Three biased qubits on a chain with antisymmetric exchange, and one mode with longitudinal coupling

With Pauli matrices X, Y, Z and an untruncated oscillator a, in units of a's quantum,
H = 0.5(X₁ + Z₁ + X₂ + Z₂ + X₃ + Z₃) − 0.25(X₁Z₂ − Z₁X₂ + X₂Z₃ − Z₂X₃) + a†a + 0.6(Z₁ + Z₂ + Z₃)(a + a†).
Bound the ground energy E from below, by sums of squares and by constraints on the ground state's moments.

Bounds are rounded outwards (lower ones down, upper ones up). Gaps and percentages come from the printed numbers.

H is real. A Ritz state with up to 20 quanta gives E ≤ −4.91217706, which is S ≈ 2.70 below the uncoupled level at −2.212. Dropping the square A†A with A = 0.6(Z₁ + Z₂ + Z₃) + a leaves −1.08 + 0.5(X₁ + Z₁ + X₂ + Z₂ + X₃ + Z₃) − 0.25(X₁Z₂ − Z₁X₂ + X₂Z₃ − Z₂X₃) − 0.72(Z₁Z₂ + Z₁Z₃ + Z₂Z₃), so E ≥ −4.9668, a gap of 0.020 S.

Any other squares A†A may be dropped too, if what remains acts on the qubits alone. Letting A combine a, a† and qubit operators of the same symmetry gives −4.9141, closing 96% of that gap. Further terms in A, the best pair first, with the runners-up in brackets:
Z₁Z₂a and Z₁Z₂a†: −4.912199, 99.96% closed (in their place, the pair with Z₁Z₂Z₃a would reach about −4.912199 and that with Z₁Z₃a −4.912205).

Allowing every A that is linear in the oscillator is the same as minimizing ⟨H⟩ over moments of degree 2 with all ⟨A†A⟩ ≥ 0, and gives −4.91217713. An eigenstate also has ⟨[H, O]⟩ = 0.
A ground state has ⟨O†[H, O]⟩ ≥ 0 as well, since O cannot lower its energy. One case limits the fourth moment:
O = a²: ⟨1.2(Z₁a†²a + Z₂a†²a + Z₃a†²a) + 2a†²a²⟩ ≤ 0.

In the table O runs over the products whose commutator fits the degree, and ⟨Oᵢ†[H, Oⱼ]⟩ is a positive matrix. A row keeps the bound from a subset of its constraints if that came out higher.
constraints | moments | lower bound | gap/S | time
degree 2: squares | 199 | −4.91217713 | 2.6e-8 | 60 ms
and [H, O] | 199 | −4.91217708* | 7.4e-9 | 70 ms
and O†[H, O] | 199 | −4.91217708* | 7.4e-9 | 0.9 s
degree 4: squares alone | 491 | −4.91217713 | 2.6e-8 | 0.5 s
and O†[H, O] for O = a² | 491 | −4.91217709* | 1.1e-8 | 0.7 s
and [H, O] | 491 | −4.91217708* | 7.4e-9 | 0.9 s
and O†[H, O] | 491 | −4.91217708* | 7.4e-9 | 10 s
*Proved, but the solver was too inaccurate to tell whether these constraints give more.
Squares of degree 4 alone gain nothing, as their quartic terms cannot cancel. The solver's residuals are bounded with the ground state's ‖aᵏψ‖ ≤ 1.8ᵏ, which follows from taking those powers for O. Maximizing ⟨H⟩ under the last row's constraints gives E ≤ −4.912084 with no trial state.

With ⟨H⟩ held below the Ritz bound, the sixth row encloses these moments of the equal mixture of ground states:
moment | first row's optimum (uncertified) | proved
⟨X₁⟩ | −0.292 | [−0.2922, −0.2921]
⟨Z₁⟩ | −0.954 | [−0.9544, −0.9542]
⟨X₂⟩ | −0.197 | [−0.1970, −0.1969]
⟨Z₂⟩ | −0.979 | [−0.9795, −0.9794]
⟨X₃⟩ | −0.100 | [−0.0997, −0.0996]
⟨Z₃⟩ | −0.995 | [−0.9948, −0.9947]
⟨X₁Z₂⟩ | 0.285 | [0.2845, 0.2846]
⟨Z₁X₂⟩ | 0.185 | [0.1854, 0.1855]
⟨X₂Z₃⟩ | 0.195 | [0.1953, 0.1954]